The mixture A₅B₄ in a three-dimensional trap, with Coulomb forces

Five bosons A of mass 1 and four bosons B of mass 1 move in ℝ³, each with p²/2m + ½mx² (ħ = ω = 1). A pair at distance r has V = 2.25/r for AA, V = 1.5/r for AB and V = 1/r for BB. E is the ground-state energy.

Bounds, including those on the pairs' levels, are rounded outwards (lower ones down, upper ones up). The gap and its percentage come from the printed numbers.

The total mass is 5 + 4 = 9. Post's identity makes H − 3/2 a sum of pair terms ½wp² + ½kr² + V, with k = mm′/9 and w = (m + m′)²/(9mm′). Bazley's projection certifies their levels.
pair | number | k | w | √(wk) | first order | level ≥
AA | 10 | 1/9 | 4/9 | 0.2222 | 0.3333 + 1.7952 | 1.4369
AB | 20 | 1/9 | 4/9 | 0.2222 | 0.3333 + 1.1968 | 1.1458
BB | 6 | 1/9 | 4/9 | 0.2222 | 0.3333 + 0.7979 | 0.9251
So E ≥ 1.5 + 10 × 1.4369 + 20 × 1.1458 + 6 × 0.9251 = 44.3356.

The internal kinetic energy of A₅ and B₄ can be reshared, since any normalized mix of pᵢ − P/N, pⱼ − P′/N′ and two species' relative momentum is conjugate to r, with P and P′ their total momenta. A share s from N bosons of total mass M gives like pairs w = 4s/M, and n unlike pairs √w = Σ√(s(N − 1)²/Mn) + √((M + M′)²/9MM′n). A gives 0.54 (was 5/9) to AA and 0.46 (was 4/9) to AB; B gives 0.54 (was 5/9) to AB and 0.46 (was 4/9) to BB (0.12 s to optimize).
pair | w, rounded down | √(wk) | first order | level ≥
AA | 0.54 × 4/5 ≥ 0.43200 | 0.21909 | 0.3286 + 1.8080 | 1.4340
AB | [√(0.46 × 4/25) + √(0.54 × 9/80) + √(9/400)]² ≥ 0.44591 | 0.2226 | 0.3339 + 1.1958 | 1.1461
BB | 0.46 × 1 ≥ 0.46000 | 0.22608 | 0.3391 + 0.7911 | 0.9288
Now E ≥ 1.5 + 10 × 1.4340 + 20 × 1.1461 + 6 × 0.9288 = 44.3348.

From above take exp(−½Σar²), with a = 0.027 for AA, 0.045 for AB and 0.058 for BB. A pair has ⟨r²⟩ = (3/2)R and ⟨1/r⟩ = 2/√(πR), where R is its resistance in a network of conductances a. Modes within A have stiffness 5 × 0.027 + 4 × 0.045 = 0.315 and within B have stiffness 5 × 0.045 + 4 × 0.058 = 0.457. Energies are rounded up.
pair | R | (3/4)a(1/m + 1/m′) | (3/4)kR | ⟨V⟩ | all such pairs
AA | 2/0.315 ≈ 6.34921 | 0.0405 | 0.5292 | 1.0076 | 15.7730
AB | (4/5)/0.315 + (3/4)/0.457 + 1/0.9000 ≈ 5.292 | 0.0675 | 0.4410 | 0.7358 | 24.8860
BB | 2/0.457 ≈ 4.3764 | 0.0870 | 0.3647 | 0.5394 | 5.9466
With the centre of mass, E ≤ 48.1056.

So 44.3356 ≤ E ≤ 48.1056. The gap 3.7700 is 13% of the trial state's Σ|⟨V⟩| = 28.0, and resharing left a wider one, 3.7708, with its rounded shares and levels. Gaussians of the unrounded widths overshoot the reshared levels by totals of 1.5383 for AA, 1.8779 for AB and 0.3248 for BB, leaving 0.0298 for the trial state's extra kinetic energy and rounding.

Scaling every V gives:
V for AB | A's share to AB | Post | reshared | upper
0.3/r | 0.48 | 21.692 | 21.696 | 22.052
6/r | 0.45 | 98.263 | 98.264 | 113.846